Casimir inequalities for the spin-(1, ½, ½, 1) Heisenberg orthogonal-dimer chain

Each cell n ∈ ℤ has spins aₙ, bₙ, cₙ and dₙ of lengths 1, ½, ½ and 1 (ħ = 1), and

H = Σₙ [−2 (aₙ·bₙ + aₙ·cₙ + bₙ·dₙ + cₙ·dₙ) + 3 (bₙ·cₙ + dₙ·aₙ₊₁)].

Bound the ground-state energy per cell, e, in exact rationals by adding angular momenta.

Bounds are rounded outwards (lower ones down, upper ones up). The gap and percentages come from the printed bounds.

Averaged over n, let x = ⟨aₙ·bₙ + aₙ·cₙ + bₙ·dₙ + cₙ·dₙ⟩/4, y = ⟨bₙ·cₙ⟩ and z = ⟨dₙ·aₙ₊₁⟩, so that e = −8x + 3y + 3z. A block here is two groups of spins, with one coupling inside each and one between them. The pairs in a group of total length A add up to [A(A + 1) − Σs(s + 1)]/2, and groups of lengths A ≥ B have a scalar product in [−B(A + 1), AB]. A block's lowest level, averaged over its images under the lattice's symmetries, is a linear inequality on the means, and a linear program combines these.

Single bonds give x ≤ 1/2, y ≥ −3/4 and z ≥ −2, so e ≥ −4 − 9/4 − 6 = −49/4 = −12.25.

Blocks of three spins:
- With b₁ + c₁ of length 0 or 1, −a₁·(b₁ + c₁) + b₁·c₁ is at least 0 − 3/4 = −3/4 or −1 + 1/4 = −3/4, so −2x + y ≥ −3/4 (the last optimum had −7/4).
Then e = −2x + 3(−2x + y) + 3z ≥ −1 − 9/4 − 6 = −37/4 = −9.25. An optimal point is x = 1/2, y = 1/4, z = −2. Such blocks of four, five or six gain nothing in x, y and z alone.

All two-group blocks of up to six among seven consecutive spins (ordered a₁, b₁, c₁, d₁, a₂, …), with 11 unknowns, stay at −37/4.

From above, take products of blocks in which two groups at full length are coupled to their least total spin. The projection theorem gives the moments, and a bond between blocks has their product. Periods of 1 and 2 cells were searched.
- Single spins, repeated every two cells: point a₁, b₁, c₁, d₁ up and a₂, b₂, c₂, d₂ down. Then x = 1/2, y = 1/4 and z = −1, so e ≤ −25/4 = −6.25.
- Pairs, repeated every cell: couple b₁ with c₁ to a singlet, so that ⟨b₁·c₁⟩ = −3/4; couple d₁ with a₂ to a singlet, so that ⟨d₁·a₂⟩ = −2. Then x = 0, y = −3/4 and z = −2, so e ≤ −33/4 = −8.25.
- Up to five spins: nothing lower was found.

Numerically, locally translation-invariant density matrices on 9 spins certify e ≥ −8.25001 (1 s for the best cluster tried), and a matrix-product state of bond dimension 4 certifies e ≤ −8.24999 (0.2 s). The gap between the rational bounds −37/4 and −33/4 is 1.00, about 12% of |e| ≈ 8.25. The last block state's energy is within 0.00001 of e.

The matrix-product state has x = 0.000, y = −0.750 and z = −2.000 (uncertified). Its excess over −37/4 is the sum of each inequality's slack times its multiplier:

inequality | slack | multiplier | product
x ≤ 1/2 | 0.500 | 2 | 1.000
−2x + y ≥ −3/4 | 0.000 | 3 | 0.000
z ≥ −2 | 0.000 | 3 | 0.000

These products, from the rounded means, add up to 1.000.

With coupling J on the y and z bonds, e = −8x + Jy + Jz. The inequalities above give:

J | optimal x, y, z | e ≥
0 to 4 | 1/2, 1/4, −2 | −4 − (7/4)J
4 to 8 | 0, −3/4, −2 | −(11/4)J

The trial state that gave −33/4 now has energy −(11/4)J, so it is a ground state for 4 ≤ J ≤ 8.